Ground state of 11 logarithmic charges on the real line

11 classical unit charges move on the real line, with the pair energy −ln|x − x′|. Each also has the energy U(x) = x²/2, from a harmonic trap. Find the lowest energy E₀, and how close small clusters come to it from below.

Bounds are rounded outwards (lower ones down, upper ones up). Gaps come from the printed bounds.

With the order fixed, every term is convex, so the energy lies above its tangent plane and a stationary point is that sector's minimum. Following Stieltjes, let y = Π(x − x_i). The force on x_i from the other mobile charges is y″/(2y′), and must equal U′ = x. So y″ + (−2x)y′ vanishes at all 11 zeros of y, and is a multiple of y. The leading power fixes the factor as −22.

The operator acts as x ↦ −2x, x³ ↦ −6x³ + 6x, x⁵ ↦ −10x⁵ + 20x³, x⁷ ↦ −14x⁷ + 42x⁵, x⁹ ↦ −18x⁹ + 72x⁷, x¹¹ ↦ −22x¹¹ + 110x⁹. Matching powers from the top, each coefficient is the one before times −55/2, −9, −7/2, −5/4, −3/10, so y is proportional to the Hermite polynomial 32x¹¹ − 880x⁹ + 7920x⁷ − 27720x⁵ + 34650x³ − 10395x, with zeros at −3.668, −2.783, −2.026, −1.327, −0.657, 0, 0.657, 1.327, 2.026, 2.783, 3.668.

The energy needs only symmetric functions. The discriminant Π(x_i − x_j)² is 2⁻⁵·3²⁷·5¹⁵·7⁷·11¹¹, while Σx² = 55. So
E₀ = 27.5 + 2.5 ln 2 − 13.5 ln 3 − 7.5 ln 5 − 3.5 ln 7 − 5.5 ln 11,
which lies between −17.668292 and −17.668291.

Cluster bounds, for comparison. Averaging over all subsets of m charges, E is 110/(m(m − 1)) times the mean energy of a subset in the weaker field tU, with t = (m − 1)/10. The same equation gives a subset's minimum, here for some of the m. The last column is the gap per pair, relative to the unit coupling.
m | t | polynomial | best positions | minimum | factor | lower bound | gap
2 | 1/10 | x² − 5 | −2.236, 2.236 | −0.99787 | 55 | −54.883 | 68%
3 | 1/5 | 2x³ − 15x | −2.739, 0, 2.739 | −2.21550 | 55/3 | −40.618 | 42%
4 | 3/10 | 3x⁴ − 30x² + 25 | −3.014, −0.958, 0.958, 3.014 | −3.64613 | 55/6 | −33.423 | 29%
6 | 1/2 | x⁶ − 15x⁴ + 45x² − 15 | −3.324, −1.889, −0.617, 0.617, 1.889, 3.324 | −7.01253 | 11/3 | −25.713 | 15%
10 | 9/10 | 2187x¹⁰ − 54675x⁸ + 425250x⁶ − 1181250x⁴ + 984375x² − 109375 | −3.622, −2.67, −1.852, −1.093, −0.361, 0.361, 1.093, 1.852, 2.67, 3.622 | −15.31622 | 11/9 | −18.720 | 1.9%